Extinction rate of a population with dormancy

Each site of an infinite chain is empty (0) or holds a particle (active, A, or dormant, D). Strings of adjacent sites change as follows:
A → 0 at rate 1
A → D at rate 0.25
D → A at rate 0.25
A0 → AA and 0A → AA at rate 1 each
A0 → 0A and 0A → A0 at rate 0.25 each
Bound the gap α above the empty state: the supremum of the rates at which the mean particle number decays exponentially from every finite start.

Bounds are rounded outwards (lower ones down, upper ones up). The percentage width comes from the printed bounds.

Let [w] count the occurrences of a pattern w, with * for any site, and let a prime denote the expected rate of change. Empty sites can be eliminated, as in [A0] = [A] − [AA] − [AD]. Then
[A]′ = 0.75[A] + 0.25[D] − 2[AA] − [AD] − [DA]
[D]′ = 0.25[A] − 0.25[D]
[AA]′ = 2[A] − 5[AA] − 0.75[AD] − 0.75[DA] + 2.5[A*A] − 2[AAA] + 0.25[AAD] − 2.5[ADA] + 0.25[DAA]
[AD]′ = 0.25[AA] − 1.75[AD] + 0.25[DD] + 1.25[A*D] − [AAD] − 1.25[ADD] + 0.25[DAD]
[DA]′ = 0.25[AA] − 1.75[DA] + 0.25[DD] + 1.25[D*A] − [DAA] + 0.25[DAD] − 1.25[DDA]
[DD]′ = 0.25[AD] + 0.25[DA] − 0.5[DD]

Lower bounds. These equations need not close. It is enough to find a combination F, at least a multiple of the particle number, with F′ ≤ −γF in every finite configuration; then α ≥ γ.
- F = 4[A] + [D] has F′ = 3.25[A] + 0.75[D] − 8[AA] − 4[AD] − 4[DA]. On the configurations A, D, AA, AD, DA, DD, −F′/F is −0.81, −0.75, 0.19, 0, 0, −0.75. In general −F′ + 0.82F = 0.03[A] + 0.07[D] + 8[AA] + 4[AD] + 4[DA] ≥ 0, which does not show decay.
- F = 50[A] + 39[D] − 22[AA] − 21[AD] − 21[DA] − 18[DD] = 26[A] + 21[D] + 21[0A] + 18[0D] + 3[A0] + 2[AA] has F′ = 3.25[A] + 2.75[D] − 0.5[AA] − 1.25[AD] − 1.25[DA] − 1.5[DD] − 55[A*A] − 26.25[A*D] + 44[AAA] + 15.5[AAD] + 55[ADA] + 26.25[ADD] − 26.25[D*A] + 15.5[DAA] − 10.5[DAD] + 26.25[DDA]. On the configurations A, D, AA, AD, DA, DD, −F′/F is −0.07, −0.07, −0.08, −0.07, −0.07, −0.07. In general −F′ + 0.08F = 0.37[D] + 0.24[AA] + 0.32[AD] + 0.32[DA] + 0.06[DD] + 0.75[0A0] + 55[A0A] + 26.25[A0D] + 10.25[AAA] + 10[AAD] + 26.25[D0A] + 10[DAA] + 9.75[DAD] ≥ 0, which does not show decay.

Upper bounds. Ending the process once its particles span more than 2 sites only speeds the decay. The shapes A, D, AA, AD, DA, DD then have the generator G = [[−3.25,0.25,2,0,0,0], [0.25,−0.25,0,0,0,0], [2,0,−5,0.25,0.25,0], [0,1,0.25,−2.75,0,0.25], [0,1,0.25,0,−2.75,0.25], [0,0,0,0.25,0.25,−0.5]]. The vector f = (11, 70, 8, 34, 34, 59) has −Gf = (2.25, 14.75, 1, 6.75, 6.75, 12.5) ≤ 0.212f, so α ≤ 0.212. Widths 1, 2, 3, 5, 7 with f optimized give 0.230, 0.211, 0.186, 0.137, 0.102 (the last in 2 s).

An F with F′ ≥ −γF likewise gives α ≤ γ. Linear programs over the patterns up to each length, verified in integers, give:
length | α ≥ | α ≤ | seconds
1 | fails (≈ −0.81) | 0.191 | 0.2
2 | fails (≈ −0.073) | 0.141 | 0.2
3 | 0.0129 | 0.106 | 0.3
4 | 0.0323 | 0.0853 | 0.8
5 | 0.0389 | 0.0734 | 8

So 0.0389 ≤ α ≤ 0.0734, a width of 47% of the upper bound. Of the lengths tried, 3 is the first to prove exponential extinction.